Spectral gap of a quantum graph with twelve vertices and 16 wires

The wires are AB, AF, BC, BI, CF, DJ, FH, GH, HI, IL of length 1; AD, BG, CE, DE, EK, FG of length 2. The Hamiltonian is −d²/dx², with ψ continuous and outgoing slopes that add up to zero at each vertex, so λ₁ = 0. Bound the gap λ₂. How far does it fall when a wire is cut at its midpoint?

Bounds are rounded outwards (lower ones down, upper ones up). Percentages and ratios come from the printed bounds.

Cutting DJ, EK or IL disconnects the graph, so rearrangement compares it only with an interval of the same length 22 (Nicaise): λ₂ ≥ π²/484 ≥ 0.0203.

From above, take ψ linear on each wire, with A = −1, B = −2, C = −1, D = 3, E = 4, F = −2, G = −3, H = −3, I = −3, J = 3, K = 6, L = −3.

wire | ℓ | ∫ψ′² | ∫ψ | ∫ψ²
AB | 1 | 1 | −3/2 | 7/3
AD | 2 | 8 | 2 | 14/3
AF | 1 | 1 | −3/2 | 7/3
BC | 1 | 1 | −3/2 | 7/3
BG | 2 | 1/2 | −5 | 38/3
BI | 1 | 1 | −5/2 | 19/3
CE | 2 | 25/2 | 3 | 26/3
CF | 1 | 1 | −3/2 | 7/3
DE | 2 | 1/2 | 7 | 74/3
DJ | 1 | 0 | 3 | 9
EK | 2 | 2 | 10 | 152/3
FG | 2 | 1/2 | −5 | 38/3
FH | 1 | 1 | −5/2 | 19/3
GH | 1 | 0 | −3 | 9
HI | 1 | 0 | −3 | 9
IL | 1 | 0 | −3 | 9
all | 22 | 30 | −5 | 172

With its mean removed, λ₂ ≤ 30/(172 − (−5)²/22) = 220/1253 ≤ 0.1756.

On all such functions, ∫ψ′² − 0.15∫ψ² has the diagonal (2.3, 3.25, 2.3, 1.75, 1.2, 3.25, 1.75, 2.85, 2.85, 0.95, 0.4, 0.95) and the off-diagonals −1.025 for ℓ = 1 and −0.55 for ℓ = 2. Of its pivots 2.30, 2.79, 1.92, 1.59, 0.835, 1.65, 1.20, 0.250, −13.8, 0.464, 0.212, 0.297, one is negative, so these functions' gap exceeds 0.15. The rest of a general ψ vanishes at the vertices, adds its energy without a cross term, and costs at least π²/4. By Cauchy–Schwarz, 1/λ₂ ≤ 1/0.15 + 4/π², so λ₂ ≥ 0.1414. Dividing the wires into equal elements, the same two arguments give:

length | nodes | lower | upper | width/upper | time
1 | 18 | 0.1660 | 0.1690 | 1.8% | 1 ms
1/2 | 40 | 0.16645 | 0.16716 | 0.42% | 2 ms
1/4 | 84 | 0.16654 | 0.16673 | 0.11% | 4 ms
1/8 | 172 | 0.166572 | 0.166617 | 0.027% | 20 ms

On a wire of length ℓ, a solution of energy k² is fixed by its end values, which allows an exact count. The number of levels below k² is Σ⌊kℓ/π⌋ plus the number of negative Gaussian pivots of the vertex matrix with diagonal Σ cot kℓ and off-diagonals −1/sin kℓ.

Here every kℓ is below π, so only the pivots count.

k | pivots, A to L | count
0.40814 | 5.57, 6.74, 4.62, 3.79, 1.86, 3.68, 2.62, −0.759, 45.9, 0.929, 0.343, 0.00013 | 1
0.40815 | 5.57, 6.74, 4.62, 3.79, 1.86, 3.68, 2.62, −0.759, 45.9, 0.929, 0.342, −0.00029 | 2

The count alone gives 0.1665782 ≤ λ₂ ≤ 0.1665865, and its lower bound is 8.2 times the first one.

A cut only removes a constraint, so it cannot raise λ₂. The same count is repeated for each wire that lies on a loop.

cut | trial ψ at its vertices | new λ₂ ≥ | new λ₂ ≤ | change of midpoint
CE | −1, 4 | 0.063296 | 0.063298 | −62%
AD | −1, 3 | 0.071649 | 0.071650 | −57%
AB | −1, −2 | 0.15072 | 0.15073 | −9.5%
AF | −1, −2 | 0.15113 | 0.15114 | −9.3%
BC | −2, −1 | 0.14392 | 0.14393 | −14%
BG | −2, −3 | 0.16089 | 0.16090 | −3.4%
BI | −2, −3 | 0.14898 | 0.14899 | −11%
CF | −1, −2 | 0.14434 | 0.14435 | −13%
DE | 3, 4 | 0.10762 | 0.10763 | −35%
FG | −2, −3 | 0.16138 | 0.16139 | −3.1%
FH | −2, −3 | 0.15587 | 0.15588 | −6.4%
GH | −3, −3 | 0.16622 | 0.16623 | −0.21%
HI | −3, −3 | 0.16653 | 0.16654 | −0.03%

Among these, the largest fall is 62%, for CE.